Bound states of a network with eight attractive vertices and four leads

The wires are AB, AC, AL, BJ, CD, CE, CF, DG, DH, EH, FK, GI, IJ, IL, JK, KM, KN of length 1. Half-infinite leads start at A, H, J and N. A continuous ψ has the energy ∫ψ′² + Σαψ(vertex)², with α = −2 at D and M; α = −1 at B, E, F, G, L and N; α = 0 at A, C, H, I, J and K. Count the levels λ = −κ² below the continuum, and bound them.

Bounds on λ and κ are rounded outwards (lower ones down, upper ones up), and for the supersolution κ coth κℓ is rounded down and κ/sinh κℓ up. Percentages and factors come from the printed bounds, and are rounded up.

For given vertex values, named after the vertices, the least energy is approached with ψ linear on the wires and nearly constant on the leads:

3A² + B² + 4C² + D² + E² + F² + G² + 2H² + 3I² + 3J² + 4K² + L² − M² − 2AB − 2AC − 2AL − 2BJ − 2CD − 2CE − 2CF − 2DG − 2DH − 2EH − 2FK − 2GI − 2IJ − 2IL − 2JK − 2KM − 2KN
= −(M + K)² + (B − A − J)² + (E − C − H)² + (F − C − K)² + (G − D − I)² + (H − C − D)² − (D + 2C + I)² + (L − A − I)² + (A − C − I − J)² + (I + C − 2J)² + 3(C + J/3 − K/3)² − (10/3)(J + K/5)² + (19/5)(K − 5N/19)² − (5/19)N².

With four negative squares, there are exactly four negative levels.

Cutting every wire at its midpoint lowers all levels, and forcing ψ = 0 at a vertex's neighbours raises the lowest. Either way, each attractive vertex is left at the centre of a star, whose κ solves one equation.

vertex | cut star | pinned star
B, E, F, G, L | κ[2 tanh(κ/2)] = 1, κ ≤ 1.044 | unbound: Σ1/ℓ = 2 ≥ 1
D | κ[3 tanh(κ/2)] = 2, κ ≤ 1.223 | unbound: Σ1/ℓ = 3 ≥ 2
M | κ[tanh(κ/2)] = 2, κ ≤ 2.4 | κ[coth(κ)] = 2, κ ≥ 1.91
N | κ[1 + tanh(κ/2)] = 1, κ ≤ 0.739 | unbound: Σ1/ℓ = 1 ≥ 1

So −5.76 ≤ λ₁ ≤ −3.64.

For given vertex values, the least energy plus κ²∫ψ² is a quadratic form. Its matrix Q has the diagonal α + κ×(leads) + Σκ coth κℓ and the off-diagonals −κ/sinh κℓ. At κ = 1.97, (κ coth κℓ, κ/sinh κℓ) is (2.048, 0.561) for ℓ = 1. Rounded down and applied to (1, 1, 1, 1, 1, 1, 1, 1, 1, 1, 2, 1, 24, 1), Q gives

A: 8.114×1 − 0.561×(1 + 1 + 1) = 6.431
B: 3.096×1 − 0.561×(1 + 1) = 1.974
C: 8.192×1 − 0.561×(1 + 1 + 1 + 1) = 5.948
D: 4.144×1 − 0.561×(1 + 1 + 1) = 2.461
E: 3.096×1 − 0.561×(1 + 1) = 1.974
F: 3.096×1 − 0.561×(1 + 2) = 1.413
G: 3.096×1 − 0.561×(1 + 1) = 1.974
H: 6.066×1 − 0.561×(1 + 1) = 4.944
I: 6.144×1 − 0.561×(1 + 1 + 1) = 4.461
J: 8.114×1 − 0.561×(1 + 1 + 2) = 5.87
K: 8.192×2 − 0.561×(1 + 1 + 24 + 1) = 1.237
L: 3.096×1 − 0.561×(1 + 1) = 1.974
M: 0.048×24 − 0.561×2 = 0.03
N: 3.018×1 − 0.561×2 = 1.896

Such a positive vector with no negative row (a supersolution) makes Q positive semidefinite, so λ₁ ≥ −3.8809. In general Q has one negative pivot for each level below −κ². Take the pivots from A to N.

At κ = 1.961 they are 8.08, 3.04, 8.12, 4.08, 3.04, 3.04, 3.00, 5.86, 6.02, 7.92, 8.02, 2.99, 0.00069, 0.679, and at 1.96 the negative one is M's −0.00025, so −3.8456 ≤ λ₁ ≤ −3.8416.
At κ = 0.772 they are 4.35, 1.19, 4.55, 1.39, 1.18, 1.14, 0.763, 0.897, 1.66, 3.01, 3.25, 0.026, −2.70, 0.396, and at 0.771 the negative ones are L's −0.011 and N's −0.052, so −0.5960 ≤ λ₂ ≤ −0.5944.
At κ = 0.29 they are 3.37, 0.768, 3.72, 0.822, 0.711, 0.543, −0.667, 7.04, 2.49, 1.82, 2.54, 0.110, −1.44, 0.0017, and at 0.289 the negative ones are G's −0.67, M's −1.4 and N's −0.0010, so −0.08410 ≤ λ₃ ≤ −0.08352.
At κ = 0.189 they are 3.22, 0.717, 3.61, 0.762, 0.652, 0.439, −1.19, 5.42, 2.30, 1.53, 2.27, −0.144, −1.24, 0.0019, and at 0.188 the negative ones are G's −1.2, L's −0.15, M's −1.2 and N's −0.00065, so −0.03573 ≤ λ₄ ≤ −0.03534.

Against those upper bounds, κ² of the deepest cut stars overstates the binding energies by at most 50%, a factor of 2.6, a factor of 14 and a factor of 31, and the supersolution, with κ set just above the numerical ground state's, overstates the first by at most 1.1%.

With R the inverse of the zero-energy form's matrix, changing one α by −1/Rᵥᵥ makes that form singular, and a level passes through zero.

vertex | α | Rᵥᵥ | the count becomes
A | 0 | −7/10 | 3 for α ≥ 10/7 ≈ 1.43
B | −1 | −9/5 | 3 for α ≥ −4/9 ≈ −0.444
C | 0 | 3/10 | 5 for α < −10/3
D | −2 | −1/2 | 3 for α ≥ 0
E | −1 | 7/10 | 5 for α < −17/7 ≈ −2.43
F | −1 | 13/10 | 5 for α < −23/13 ≈ −1.77
G | −1 | 6/5 | 5 for α < −11/6 ≈ −1.83
H | 0 | −1/5 | 3 for α ≥ 5
I | 0 | −3/10 | 3 for α ≥ 10/3
J | 0 | −3/10 | 3 for α ≥ 10/3
K | 0 | 0 | 4 for every α
L | −1 | −11/5 | 3 for α ≥ −6/11 ≈ −0.545
M | −2 | −1 | 3 for α ≥ −1
N | −1 | −19/5 | 3 for α ≥ −14/19 ≈ −0.737